The fifth electron miniband of an InAs/InP superlattice with ten layers in 29.7 nm

At zero in-plane momentum, an electron's envelope u(z) has H = −(d/dz) p (d/dz) + V, with p = (38.1/m) meV nm² for a relative mass m. These model layers repeat without end:

layer | material | d (nm) | V (meV) | m
1 | InP | 1.2 | 600 | 0.08
2 | InAs | 4 | 0 | 0.023
3 | InP | 3.5 | 600 | 0.08
4 | InAs0.5P0.5 | 3 | 300 | 0.05
5 | InP | 3 | 600 | 0.08
6 | InAs | 3.5 | 0 | 0.023
7 | InP | 1 | 600 | 0.08
8 | InAs | 3 | 0 | 0.023
9 | InP | 3.5 | 600 | 0.08
10 | InAs0.5P0.5 | 4 | 300 | 0.05

Enclose miniband 5 for all Bloch vectors, in meV.

All bounds are rounded outwards (lower ones down, upper ones up). Widths, gaps and percentages come from the printed bounds.

A free (Neumann) cut lets u jump, so it can only lower the levels. A hard (Dirichlet) one forces u = 0, and can only raise them. Neither leaves any dependence on the Bloch vector. Cutting all ten interfaces leaves boxes with levels V + p(jπ/d)², from j = 0 if free and j = 1 if hard. Here p ≈ 476.25, 1656.5, 476.25, 762.00, 476.25, 1656.5, 476.25, 1656.5, 476.25, 762.00 and pπ²/d² ≈ 3264.2, 1021.8, 383.71, 835.63, 522.27, 1334.6, 4700.4, 1816.6, 383.71, 470.04. Rounded outwards, the free levels start 0, 0, 0, 300, 300, 600 and the hard ones 771, 984, 984, 1022, 1123, 1136.

Cutting through the middles of layers 1, 3, 5, 7 and 9 leaves five wells.

between layers | lowest free levels ≥ | lowest hard levels ≤
1 and 3 | 145.93, 753.95 | 247.72, 1209.94
3 and 5 | 425.94, 726.57 | 489.25, 1087.42
5 and 7 | 154.95, 854.12 | 309.24, 1530.98
7 and 9 | 180.82, 869.01 | 356.92, 1636.94
9 and 1 | 380.05, 670.85 | 473.43, 1013.72

Sorted, these put miniband 5 in [425.94, 489.25] and miniband 6 above 670.85, which proves a gap between them.

Each level is certified by a count. A layer's solution with end values u and w gives ⟨H − E⟩ = a(u² + w²) − 2buw, where q = √(|E − V|/p), a = pq cot qd and b = pq/sin qd (hyperbolic if E < V). Adding these forms gives an exact Schur complement, a cyclic matrix in which neighbouring interfaces couple by −b (the last by +b if u is antiperiodic). So the levels below E number Σ ⌊qd/π⌋, over layers with E > V, plus that matrix's negative pivots (Wittrick–Williams).

By Floquet theory the bottom of miniband 5 is the fifth periodic level. At E = 456.79, with p and q unrounded in the later columns:

layer | E − V | q | qd | a | b
1 | −143.21 | 0.5484 | 0.658 | 452.5707 | 369.6167
2 | 456.79 | 0.5251 | 2.100 | −509.3116 | 1008.0084
3 | −143.21 | 0.5484 | 1.919 | 272.6486 | 78.3166
4 | 156.79 | 0.4536 | 1.361 | 73.6616 | 353.4120
5 | −143.21 | 0.5484 | 1.645 | 281.3659 | 104.7043
6 | 456.79 | 0.5251 | 1.838 | −238.0580 | 901.8615
7 | −143.21 | 0.5484 | 0.548 | 523.0563 | 453.1933
8 | 456.79 | 0.5251 | 1.575 | −3.9735 | 869.8841
9 | −143.21 | 0.5484 | 1.919 | 272.6486 | 78.3166
10 | 156.79 | 0.4536 | 1.814 | −85.9210 | 356.1691

From the interface before layer 1, the diagonal is 366.6497, −56.7409, −236.6630, 346.3102, 355.0275, 43.3079, 284.9983, 519.0828, 268.6751, 186.7276 and the corner entry −356.1691. These rounded entries have pivots 367, −429, 2130, 343, −8.7, 1310, −336, 1130, −401, 2.2, of the same signs as the exact ones, so the count is 0 + 4 = 4 and the bottom is above 456.79.

The top of miniband 5 is the fifth antiperiodic level. At E = 457.44:

layer | E − V | q | qd | a | b
1 | −142.56 | 0.5471 | 0.657 | 452.3248 | 369.7344
2 | 457.44 | 0.5255 | 2.102 | −511.4216 | 1009.6095
3 | −142.56 | 0.5471 | 1.915 | 272.1318 | 78.4953
4 | 157.44 | 0.4545 | 1.364 | 72.7944 | 353.9326
5 | −142.56 | 0.5471 | 1.641 | 280.8838 | 104.8880
6 | 457.44 | 0.5255 | 1.839 | −239.4509 | 902.8267
7 | −142.56 | 0.5471 | 0.547 | 522.8479 | 453.2944
8 | 457.44 | 0.5255 | 1.576 | −4.9517 | 870.5078
9 | −142.56 | 0.5471 | 1.915 | 272.1318 | 78.4953
10 | 157.44 | 0.4545 | 1.818 | −87.4820 | 357.2427

From the interface before layer 1, the diagonal is 364.8428, −59.0968, −239.2898, 344.9262, 353.6782, 41.4329, 283.3970, 517.8962, 267.1801, 184.6498 and the corner entry 357.2427. These rounded entries have pivots 365, −434, 2110, 342, −12.6, 915, −608, 856, −618, −0.30, of the same signs as the exact ones, so the count is 0 + 5 = 5 and the top is below 457.44.

Bisecting on the same count gives the levels for each choice of cut:

cut at | bottom ≥ | top ≤ | excess over the last row's width | time
every interface | 300 | 1123 | 1.3×10⁵% | –
every barrier | 425.94 | 489.25 | 9746% | 0.9 s
middle of layer 1 only | 456.21 | 460.66 | 592% | 0.2 s on average
middle of layer 2 only | 447 | 738 | 4.5×10⁴% | –
middle of layer 3 only | 442.8 | 470.1 | 4146% | –
middle of layer 4 only | 455 | 730 | 4.3×10⁴% | –
middle of layer 5 only | 439.4 | 472.9 | 5110% | –
middle of layer 6 only | 435 | 737 | 4.7×10⁴% | –
middle of layer 7 only | 455.85 | 457.97 | 230% | –
middle of layer 8 only | 435 | 731 | 4.6×10⁴% | –
middle of layer 9 only | 456.755 | 457.674 | 43% | –
middle of layer 10 only | 448 | 719 | 4.2×10⁴% | –
no cut | 456.796 | 457.439 | – | 0.1 s

The free cut in layer 5 loses about 17 at the bottom. Adding γu² just after it and subtracting γu² just before it changes nothing in the uncut crystal, but makes the bound 451.021 at γ = −210, 456.795 at γ = −420 and 434.676 at γ = −840 meV nm. These γ are chosen from the uncut crystal's edge state, as about half, once and twice its p(du/dz)/u ≈ −419 there.

With no cut, the bottom is also at most 456.797 and the top at least 457.438, so the width lies in [0.641, 0.643]. Miniband 4 ends in [434.642, 434.643], so the gap below lies in [22.153, 22.155]. Miniband 6 starts in [737.548, 737.549], so the gap above lies in [280.109, 280.111].